Forces and potentials from energy bounds for ¹Σg⁺, ³Σu⁺ and ¹Σu⁺ in Be₃¹⁰⁺ (line, R = 0.8 bohr)

Two electrons move in the continuum around fixed nuclei: Be(1), Be(2) and Be(3) lie on a line in that order, with spacing R, where R = 0.8. In atomic units Ĥ = h₁ + h₂ + 1/r₁₂, with h = −∇²/2 − 4/r_Be(1) − 4/r_Be(2) − 4/r_Be(3). Energies omit the nuclear repulsion, 2·16/0.8 + 16/1.6 = 50. The point group is D∞h, of whose rotations about the z axis only multiples of 45° are used to sort the states. In each of the sectors ¹Σg⁺ (totally symmetric), ³Σu⁺ (transforming like z) and ¹Σu⁺, the levels are E₀ ≤ E₁ ≤ …, with each multiplet counted once. What does an enclosure of E₀ prove about the exact state?

Bounds are rounded outwards (lower ones and ρ down, upper ones up), and the factor 2λ + 2c − s is rounded up. Relative widths come from the printed numbers.

Certified lower bounds on the levels of h include −18.443 (1σg), −15.585 (1σu), −13.848 (2σg) and −6.958 (2σu). Their sums bound the levels of Ĥ, as the repulsion is positive. Bazley's projection, 1/r₁₂ ≥ (Q r₁₂ Q)⁻¹ with Q spanned by the pairs of 30 orbitals, restores part of it:

sector | some low configurations without repulsion | Bazley's E₀ ≥ | Bazley's E₁ ≥
¹Σg⁺ | (1σg)² −36.886, 1σg 2σg −32.291, (1σu)² −31.170 | −34.997 | −30.744
³Σu⁺ | 1σg 1σu −34.028, 1σu 2σg −29.433, 1σg 2σu −25.401 | −32.971 | −28.574
¹Σu⁺ | 1σg 1σu −34.028, 1σu 2σg −29.433, 1σg 2σu −25.401 | −32.457 | −27.405

A normalized ψ of K correlated Gaussians has λ = ⟨Ĥ⟩ and r = (Ĥ − λ)ψ. Even with half its kinetic energy, h is certified to stay above −29. So with T the electrons' kinetic energy and any s > 0, Ĥ + c ≥ (T + s)/2 for c = 58 + s/2. Given ρ ≤ E₁ and μ ≥ ⟨r|(Ĥ + c)⁻¹|r⟩, the weighted Temple inequality bounds λ − E₀ by ε = μ(ρ + c)/(ρ − λ). Where Bazley's bound on E₀ is closer, ε is the distance to that. The part χ of ψ orthogonal to the exact state lies above ρ and has ⟨χ|Ĥ − E₀|χ⟩ ≤ ε, so ‖χ‖² ≤ b = ε/(ρ − λ) and ⟨χ|T|χ⟩ ≤ τ = 2ε + (2λ + 2c − s)b. By hydrogen's inequality ⟨χ|1/r|χ⟩ ≤ ‖χ‖‖∇χ‖, its 1/r₁₂ is at most √(bτ), and its Σ1/r over both electrons twice that. For an operator A ≥ 0, √⟨A⟩ obeys the triangle inequality, so the exact mean lies between the two values (√⟨ψ|A|ψ⟩ ± √⟨χ|A|χ⟩)², once the larger is divided by 1 − b. Each step is rounded outwards, with μ covering the rounding of λ, and each ± has one more unit in its last digit for the rounding of the root before it.

¹Σg⁺ has ρ = −30.75, s = 10 and c = 63. Some smaller bases give:

K | λ | μ | ε | b | τ | √(T in ψ) ± √τ | exact T
32 | −34.8723 | 0.00887 | 0.0694 | 0.0169 | 0.921 | 3.751 ± 0.961 | [7, 23]
64 | −34.87555 | 0.000873 | 0.00683 | 0.00166 | 0.0905 | 3.752 ± 0.302 | [11.9, 16.5]
128 | −34.875859 | 5.33×10⁻⁵ | 0.000417 | 0.000102 | 0.00556 | 3.7520 ± 0.0747 | [13.5, 14.7]

At K = 256 (39 s), λ = −34.8758756 and μ = 6.90×10⁻⁶. Rounding up, ε = 0.0000540, b = 0.0000540/4.1258756 = 1.31×10⁻⁵, τ = 2·0.0000540 + 46.25·1.31×10⁻⁵ = 0.000714 and √(bτ) = 9.68×10⁻⁵.

A | mean in ψ | its root ± √(bound in χ) | exact mean | relative width
T | 14.07736 | 3.7520 ± 0.0269 | [13.87, 14.29] | 3.0%
1/r₁₂ | 1.822306 | 1.34993 ± 0.00985 | [1.795, 1.850] | 3.0%
Σ1/r_Be(1) | 3.17065 | 1.7806 ± 0.0141 | [3.12, 3.23] | 3.5%
Σ1/r_Be(2) | 6.35259 | 2.5204 ± 0.0141 | [6.28, 6.43] | 2.4%

³Σu⁺ has ρ = −28.574, s = 10 and c = 63. Some smaller bases give:

K | λ | μ | ε | b | τ | √(T in ψ) ± √τ | exact T
32 | −32.9479 | 0.00571 | 0.0231 | 0.00529 | 0.312 | 4.020 ± 0.560 | [11.9, 21.1]
64 | −32.95005 | 0.000512 | 0.00403 | 0.000921 | 0.0543 | 4.020 ± 0.235 | [14.3, 18.2]
128 | −32.950234 | 3.59×10⁻⁵ | 0.000283 | 6.47×10⁻⁵ | 0.00381 | 4.0201 ± 0.0619 | [15.66, 16.67]

At K = 256 (37 s), λ = −32.9502453 and μ = 5.77×10⁻⁶. Rounding up, ε = 0.0000454, b = 0.0000454/4.3762453 = 1.04×10⁻⁵, τ = 2·0.0000454 + 50.10·1.04×10⁻⁵ = 0.000612 and √(bτ) = 7.98×10⁻⁵.

A | mean in ψ | its root ± √(bound in χ) | exact mean | relative width
T | 16.16151 | 4.0201 ± 0.0249 | [15.96, 16.37] | 2.5%
1/r₁₂ | 1.040249 | 1.01993 ± 0.00895 | [1.022, 1.059] | 3.6%
Σ1/r_Be(1) | 3.91780 | 1.9793 ± 0.0128 | [3.86, 3.97] | 2.8%
Σ1/r_Be(2) | 4.70241 | 2.1685 ± 0.0128 | [4.64, 4.76] | 2.6%

¹Σu⁺ has ρ = −27.405, s = 10 and c = 63. Some smaller bases give:

K | λ | μ | ε | b | τ | √(T in ψ) ± √τ | exact T
32 | −32.3800 | 0.00750 | 0.0537 | 0.0108 | 0.661 | 4.074 ± 0.815 | [10, 25]
64 | −32.38277 | 0.000735 | 0.00526 | 0.00106 | 0.0649 | 4.075 ± 0.256 | [14.5, 18.8]
128 | −32.383044 | 4.68×10⁻⁵ | 0.000335 | 6.73×10⁻⁵ | 0.00412 | 4.0748 ± 0.0643 | [16.0, 17.2]

At K = 256 (35 s), λ = −32.3830590 and μ = 5.74×10⁻⁶. Rounding up, ε = 0.0000411, b = 0.0000411/4.9780590 = 8.26×10⁻⁶, τ = 2·0.0000411 + 51.24·8.26×10⁻⁶ = 0.000506 and √(bτ) = 6.47×10⁻⁵.

A | mean in ψ | its root ± √(bound in χ) | exact mean | relative width
T | 16.60384 | 4.0748 ± 0.0226 | [16.42, 16.79] | 2.2%
1/r₁₂ | 1.538473 | 1.24035 ± 0.00806 | [1.518, 1.559] | 2.7%
Σ1/r_Be(1) | 3.74759 | 1.9359 ± 0.0115 | [3.703, 3.793] | 2.4%
Σ1/r_Be(2) | 5.13617 | 2.2663 ± 0.0115 | [5.08, 5.19] | 2.1%

The total energy E is E₀ ∈ [λ − ε, λ] plus the centres' own 50. The virial theorem gives the force on a uniform stretch, −R dE/dR = E + ⟨T⟩:

state | E | E + ⟨T⟩ | dE/dR | the frame tends to
¹Σg⁺ | [15.1240, 15.1242] | [28.9940, 29.4142] | [−36.77, −36.24] | expand
³Σu⁺ | [17.0497, 17.0498] | [33.0097, 33.4198] | [−41.78, −41.26] | expand
¹Σu⁺ | [17.6168, 17.6170] | [34.0368, 34.4070] | [−43.01, −42.54] | expand

The exact means are ordered as follows.
T: ¹Σg⁺ < ³Σu⁺ < ¹Σu⁺
1/r₁₂: ³Σu⁺ < ¹Σu⁺ < ¹Σg⁺
Σ1/r_Be(1): ¹Σg⁺ < ¹Σu⁺ < ³Σu⁺
Σ1/r_Be(2): ³Σu⁺ < ¹Σu⁺ < ¹Σg⁺